Building the Kantorovich potential of three electrons on 8 sites of a square lattice

A finite lattice model has three electrons, at most one per site. The sites are A (1,0), B (2,0), C (2,1), D (1,2), E (2,2), F (0,3), G (1,3), H (2,4):

    A B
      C
    D E
  F G
      H

The gate-screened pair energy 120(1/r − 1/√(r² + 9)) is rounded to w = 82, 49, 27, 22, 13, 12, 10, 8, 6, 6 at squared distances r² = 1, 2, 4, 5, 8, 9, 10, 13, 16, 17. The mean occupations are ρ = A 0.2, B 0.2, C 0.2, D 0.4, E 0.3, F 0.9, G 0.5, H 0.3. A plan is a mixture of configurations (lists of occupied sites) with these means, and V is the least mean repulsion of any plan. No quantum state with these occupations has less.

The pair energies are
   B  C  D  E  F  G  H
A 82 49 27 22 10 12  6
B    82 22 27  8 10  6
C       49 82 13 22 12
D          82 49 82 22
E             22 49 27
F                82 22
G                   49

Given any potential u on the sites, call a configuration's repulsion minus its sum of u its net energy. If c is the lowest of the 56 net energies, averaging gives V ≥ c + Σ u_i ρ_i. Start from u = 0. The lowest configuration is BFH, so V ≥ c = 8 + 6 + 22 = 36.

If every lowest configuration has at most k electrons in a set S, but ρ(S) > k, raising u on S by δ gains δ(ρ(S) − k), until a fuller configuration ties. Each step scans many sets for an S with a large gain. It lists the configurations that are lowest, then one that ties with them soonest and its present net energy.
1. S = DFG has ρ = 1.8 but gets 1 from BFH. BDF has 2 there, at 79, so δ = 43. Now u = (0, 0, 0, 43, 0, 43, 43, 0), c = −7, V ≥ 70.4.
2. S = EG has ρ = 0.8 but gets none from BDF, BFH. AEF has 1 there, at 54 − 43 = 11, so δ = 18. Now u = (0, 0, 0, 43, 18, 43, 61, 0), c = −7, V ≥ 84.8.
3. S = CDEGH has ρ = 1.7 but gets 1 from AEF, BDF, BFH. AEG has 2 there, at 83 − 18 − 61 = 4, so δ = 11. Now u = (0, 0, 11, 54, 29, 43, 72, 11), c = −18, V ≥ 92.5.
4. S = DEFG has ρ = 2.1 but gets at most 2 from AEF, AEG, BDF, BFH, BGH, CFH. EFG has 3 there, at 153 − 29 − 43 − 72 = 9, so δ = 27. Now u = (0, 0, 11, 81, 56, 70, 99, 11), c = −72, V ≥ 95.2.
5. S = C has ρ = 0.2 but gets none from AEF, AEG, BDF, EFG. CFG has 1 there, at 117 − 11 − 70 − 99 = −63, so δ = 9. Now u = (0, 0, 20, 81, 56, 70, 99, 11), c = −72, V ≥ 97.
6. S = H has ρ = 0.3 but gets none from AEF, AEG, BDF, CFG, EFG. DFH has 1 there, at 93 − 81 − 70 − 11 = −69, so δ = 3. Now u = (0, 0, 20, 81, 56, 70, 99, 14), c = −72, V ≥ 97.9.
7. S = ABFGH has ρ = 2.1 but gets 2 from AEF, AEG, BDF, CFG, DFH, EFG. BFG has 3 there, at 100 − 70 − 99 = −69, so δ = 3. Now u = (3, 3, 20, 81, 56, 73, 102, 17), c = −78, V ≥ 98.2.

The lowest configurations can now be mixed into ρ, and such a plan attains the bound:
probability | configuration | repulsion | sum of u
0.3 | DFH | 49 + 22 + 22 = 93 | 171
0.2 | CFG | 13 + 22 + 82 = 117 | 195
0.1 | AEF | 22 + 10 + 22 = 54 | 132
0.1 | AEG | 22 + 12 + 49 = 83 | 161
0.1 | BDF | 22 + 8 + 49 = 79 | 157
0.1 | BFG | 8 + 10 + 82 = 100 | 178
0.1 | EFG | 22 + 49 + 82 = 153 | 231
Hence V = 0.3·93 + 0.2·117 + 0.1·54 + 0.1·83 + 0.1·79 + 0.1·100 + 0.1·153 = 98.2, which is 49.87 below the mean field, Σ_{i<j} w_ij ρ_i ρ_j = 148.07. Relative to that 49.87, the gap was 125% initially, 27% after step 2, 6.0% after step 4 and 0.60% after step 6.